Contact forces on a line: energy bounds for AAAABB with masses 1 : 4

Particles on a continuous line, at zero total momentum, have H = Σpᵢ²/2mᵢ − Σgᵢⱼ δ(xᵢ − xⱼ), with ħ = 1, masses m_A = 1 and m_B = 4, and couplings g_AA = −1, g_AB = 2 and g_BB = 1. Like particles are bosons. Bound the bottom E of the spectrum of AAAABB, and test its stability.

Bounds given as decimals are rounded outwards (lower ones down, upper ones up), and decimal values of ε down. Percentages come from the printed numbers.

Pairs. If the kinetic energy is shared out as Σaᵢⱼpᵢⱼ², with pᵢⱼ conjugate to xᵢ − xⱼ, each attractive pair contributes at least −g²/4a. With μ the reduced mass, the naive a = 1/(10μ) drops the pairs' overall motion, and Hall and Post's a = (mᵢ + mⱼ)/(2μΣm) does not. Their optimized version also mixes spectators' momenta into each pᵢⱼ (particles are numbered alphabetically). Percentages are gaps to the best upper bound, relative to its size.
The attractive pairs AB and BB get a = (1/8, 1/20) and E ≥ 8 × (−8) − 5 = −69 (389%), or a = (25/96, 1/6) and E ≥ 8 × (−96/25) − 3/2 = −1611/50 (128%). With p₁₅ = (p₁ − p₅)/2 − (35/102)(p₂ + p₃ + p₄) − (43/153)p₆ and p₅₆ = (p₅ − p₆)/2, the shares can be a = (0.3516, 0.1151), rounded down, and E ≥ −24.93 (77%).

Orderings. Cut space into the orderings of the particles, and split each contact's g into shares y and y′ for the two orderings that meet there. In one ordering, give the particles numbers u that step up by y from left to right. Completing the squares |∂ᵢΨ + 2mᵢuᵢΨ|², with Σmu shifted to 0, absorbs those shares and leaves the energy ε = −2[Σmu² − (Σmu)²/Σm], so E ≥ min ε. One choice is y = g/2. Another is Barta's, 2mᵢuᵢ = −∂ᵢ ln ψ for ψ = exp(−Σκᵢⱼ|xᵢ − xⱼ|) with κ = μg, and then ε is ψ's local energy. Mirror images are counted together.
Here κ = −1/2 (AA), 8/5 (AB) and 2 (BB).
ordering | ε for y = g/2 | 2mu from ψ | its ε
AAAABB | −29/6 | −17/10, −27/10, −37/10, −47/10, 22/5, 42/5 | −1711/50
AAABAB | −217/8 | −17/10, −27/10, −37/10, 6/5, −3/2, 42/5 | −1103/50
AAABBA | −25/3 | −17/10, −27/10, −37/10, 6/5, 26/5, 17/10 | −847/50
AABAAB | −17 | −17/10, −27/10, −2, −1/2, −3/2, 42/5 | −783/50
AABABA | −289/8 | −17/10, −27/10, −2, −1/2, 26/5, 17/10 | −527/50
AABBAA | −19/2 | −17/10, −27/10, −2, 2, 27/10, 17/10 | −559/50
ABAAAB | −73/8 | −17/10, −26/5, 1/2, −1/2, −3/2, 42/5 | −751/50
ABAABA | −43/2 | −17/10, −26/5, 1/2, −1/2, 26/5, 17/10 | −99/10
BAAAAB | −7/2 | −42/5, 3/2, 1/2, −1/2, −3/2, 42/5 | −1007/50
Halving is limited by AABABA, where u = (0, −1/2, 1/2, 3/2, 5/2, 7/2) and E ≥ −2[163/4 − (33/2)²/12] = −289/8 (156%). Barta's choice is limited by AAAABB, and gives E ≥ −1711/50 (143%).

Best shares. Maximizing min ε, with y + y′ ≥ g at each contact, is a convex problem, whose solution is rounded here. The last column compares its multipliers with the orderings' probabilities in the best one-term trial state, each rounded so that they add up to 1.
ordering | y | ε | probability
AAAABB | −0.5, −0.5, −0.5, 1.95, 0.5 | −14.72 | 0.090 / 0.040
AAABAB | −0.5, −0.5, 1.34, 0.05, 1.08 | −14.76 | 0.094 / 0.061
AAABBA | −0.5, −0.5, 1.63, 0.5, 0.92 | −14.70 | 0.254 / 0.240
AABAAB | −0.5, 0.82, 0.66, −0.5, 1.31 | −14.61 | 0.072 / 0.066
AABABA | −0.5, 1.03, 0.37, 0.72, 0.69 | −14.72 | 0.214 / 0.260
AABBAA | −0.5, 1.28, 0.5, 1.28, −0.5 | −14.61 | 0.169 / 0.202
ABAAAB | 0.38, 1.18, −0.5, −0.5, 1.49 | −14.79 | 0.039 / 0.042
ABAABA | 0.51, 0.97, −0.5, 0.97, 0.51 | −14.60 | 0.062 / 0.084
BAAAAB | 1.62, −0.5, −0.5, −0.5, 1.62 | −14.62 | 0.006 / 0.005
So E ≥ −14.79, and with six decimals in y, E ≥ −14.69 (4.1%, 0.1 s).

Upper bounds. The state exp(−Σ c × gap between neighbours) is continuous if each rate c depends only on the two groups that the gap separates, and an ordering then has weight Π1/c, as does its mirror image.
Barta's ψ has c = 17/10 (A|AAABB), 42/5 (B|AAAAB), 22/5 (AA|AABB), 69/10 (AB|AAAB), 64/5 (BB|AAAA), 81/10 (AAA|ABB) and 32/5 (AAB|AAB), and the weighted mean of its ε gives E ≤ −13.69. Rates (2, 7.9, 4.7, 7.3, 11, 7.7, 7.1) give −14.02, and a sum of six such terms gives −14.11 (4.9 s).

Result. The same method bounds the fragments, whose energies are the break-up thresholds. For the whole cluster, −14.69 ≤ E ≤ −14.11. The thresholds obey E(AAABB) ≥ −12.59, E(AABB) + E(AA) ≥ −9.68, E(ABB) + E(AAA) ≥ −5.83 and E(AAB) + E(AAB) ≥ −5.23, and the rest are no lower than the last, so AAAABB is stable by at least 1.5.